Lower bounds from smaller clusters, for t μ⁺ d̄ p̄

Four point charges move in continuous three-dimensional space, with H = Σ pᵢ²/2mᵢ + Σᵢ<ⱼ qᵢqⱼ/rᵢⱼ and ħ = 1. Particles 1 to 4 are t, d̄, p̄, μ⁺, with charges +1, −1, −1, +1 and masses 26.58, 17.75, 8.88, 1 in muon masses, so that energies are in muonic hartree. Only Coulomb forces act, and nothing decays. E is the bottom of the spectrum, at zero total momentum. Labels such as 12 name groups of particles. Bound E by splitting H.

Bounds are rounded outwards (lower ones down, upper ones up), with the hydrogen molecules' inverse masses rounded down. Gaps, and percentages of them, come from the printed numbers.

If H is split into pieces, E is at least the sum of their ground energies. An attraction −g/r with kinetic energy νk²/2, where the momentum k is conjugate to the separation, has the ground energy −g²/(2ν). An isolated pair has ν = 1/mᵢ + 1/mⱼ:
attracting pairs | g | ν | energy alone
12 | 1 | 1/26.58 + 1/17.75 | −5.321
13 | 1 | 1/26.58 + 1/8.88 | −3.328
24 | 1 | 1/17.75 + 1 | −0.4733
34 | 1 | 1/8.88 + 1 | −0.4494

Drop the repulsions (14, 23) and divide each particle's kinetic energy equally among its attractions. Rounded down, the pairs get ν₁₂ = 0.04698; ν₁₃ = 0.07511; ν₂₄ = 0.5281; ν₃₄ = 0.5563, so E ≥ −½[1/0.04698 + 1/0.07511 + 1/0.5281 + 1/0.5563] ≥ −19.146. Better, particle 1 gives all to 12; 2 gives all to 12; 3 gives all to 13; 4 gives 0.5 to 24 and 0.5 to 34. Then ν₁₂ = 0.09396; ν₁₃ = 0.1126; ν₂₄ = ν₃₄ = 0.5, and E ≥ −½[1/0.09396 + 1/0.1126 + 2 × 1/0.5] ≥ −11.762.

At zero total momentum p₁ can be eliminated, and any combination Σcₙpₙ with cⱼ − cᵢ = 1 (and c₁ = 0) is conjugate to the separation of i and j. A semidefinite program picks
k₁₂ = p₂ + 0.25p₃ + 0.426p₄, ν₁₂ = 0.0922
k₁₃ = 0.104p₂ + p₃ + 0.313p₄, ν₁₃ = 0.143
k₂₄ = −0.017p₂ + 0.015p₃ + 0.983p₄, ν₂₄ = 0.534
k₃₄ = 0.005p₂ − 0.048p₃ + 0.952p₄, ν₃₄ = 0.54
To three decimals, Σνk² is 0.094p₂² + 0.15p₃² + 1.036p₄² + 0.075p₂·p₃ + 0.075p₂·p₄ + 0.076p₃·p₄, and twice the kinetic energy is 0.094p₂² + 0.15p₃² + 1.038p₄² + 0.075p₂·p₃ + 0.075p₂·p₄ + 0.075p₃·p₄. Unrounded, the latter minus the former is positive semidefinite. So E ≥ −½[1/0.0922 + 1/0.143 + 1/0.534 + 1/0.54] ≥ −10.782.

A triple can also keep part of a repulsion. Each takes a positive part of the kinetic form, which fixes its three ν (rounded here, with their shares of the isolated values; the rest of each is spent in triples that lack that pair). Its energy is at least inf (hφ)/φ for its Hamiltonian h and any φ > 0 (Barta). Here log φ is a polynomial of 255 terms in compactified distances, and Bernstein expansions verify the infimum. With optimized shares:
123: potential −0.67/r₁₂ − 0.96/r₁₃ + 0.95/r₂₃, with ν₁₂ = 0.06253 (67%), ν₁₃ = 0.12837 (85%), ν₂₃ = 0.09790 (58%). Its pair 12 alone would have −3.589, and the triple is above −3.6182.
124: potential −0.33/r₁₂ − 0.93/r₂₄ + 0.92/r₁₄, with ν₁₂ = 0.03135 (33%), ν₂₄ = 0.24897 (24%), ν₁₄ = 0.10415 (10%). Its pair 12 alone would have −1.737, and the triple is above −1.7626.
134: potential −0.04/r₁₃ − 0.56/r₃₄ + 0.08/r₁₄, with ν₁₃ = 0.01717 (11%), ν₃₄ = 0.53739 (48%), ν₁₄ = 0.40494 (39%). Its pair 34 alone would have −0.2918, and the triple is above −0.2966.
234: potential −0.07/r₂₄ − 0.44/r₃₄ + 0.05/r₂₃, with ν₂₄ = 0.3765 (36%), ν₃₄ = 0.4513 (41%), ν₂₃ = 0.0034 (2.0%). Its pair 34 alone would have −0.2145, and the triple is above −0.2255.
So E ≥ −3.6182 − 1.7626 − 0.2966 − 0.2255 ≥ −5.903.

Alternatively, keep all six forces. At each distance R of its nuclei, a hydrogen molecule's electrons lie above the clamped curve W(R), which includes 1/R and is bounded below separately. Let −ε(s) be the resulting lower bound on the nuclear motion sk²/2 + W, so that ε(0) = 1.1746. Let 2 and 3 play the molecule's electrons, with an inverse mass of at least a = 0.05633, and keep only the relative motion of 1 and 4, whose inverse masses, rounded down, add up to ν = 1.03762. Scaling gives s = ν/a ≥ 18, and E ≥ −ε/a = −1.0118/0.05633 ≥ −17.963. Better, give a share θ of the whole potential to this molecule, with a = 0.05633, and the rest to a second, of opposite charges, in which 1 and 4 play the electrons, with inverse mass b = 0.03762. What is left lets the nuclei vibrate with s = (1.03762 − 2b)/a ≥ 17 and (0.16893 − 2a)/b ≥ 1.4. So E ≥ −1.0118θ²/a − 1.0118(1 − θ)²/b, whose maximum, near θ = 0.600, is at least −10.770. The value ε = 1.0118 isn't set by the well, but is all that is proved about W beyond R = 170.

From above, the separately calculated fragments 12 + 34 give E ≤ −5.770, which 200 correlated Gaussians don't improve. Relative to that energy:
pieces | E ≥ | gap | seconds
pairs, equal shares | −19.146 | 232% | –
pairs, tuned shares | −11.762 | 104% | –
pairs, mixed momenta | −10.782 | 87% | 0.05
triples | −5.903 | 2.3% | 160
one hydrogen molecule | −17.963 | 211% | –
two hydrogen molecules | −10.770 | 87% | –
Thus −5.903 ≤ E ≤ −5.770, from the row for triples. Triples close 97% of the gap that pairs leave.

The rest is uncertified. The triples' own trial energies add up to −5.843, so up to about 45% of their gap comes from bounding them, and the rest from the splitting. With the repulsions dropped, the best triples would give about −10.6. The last column is the loss, relative to |E|, of the best splitting without that triple and its copies.
triple | loss without it
123 | 55%
124 | 11%
134 | under 0.5%
234 | under 0.5%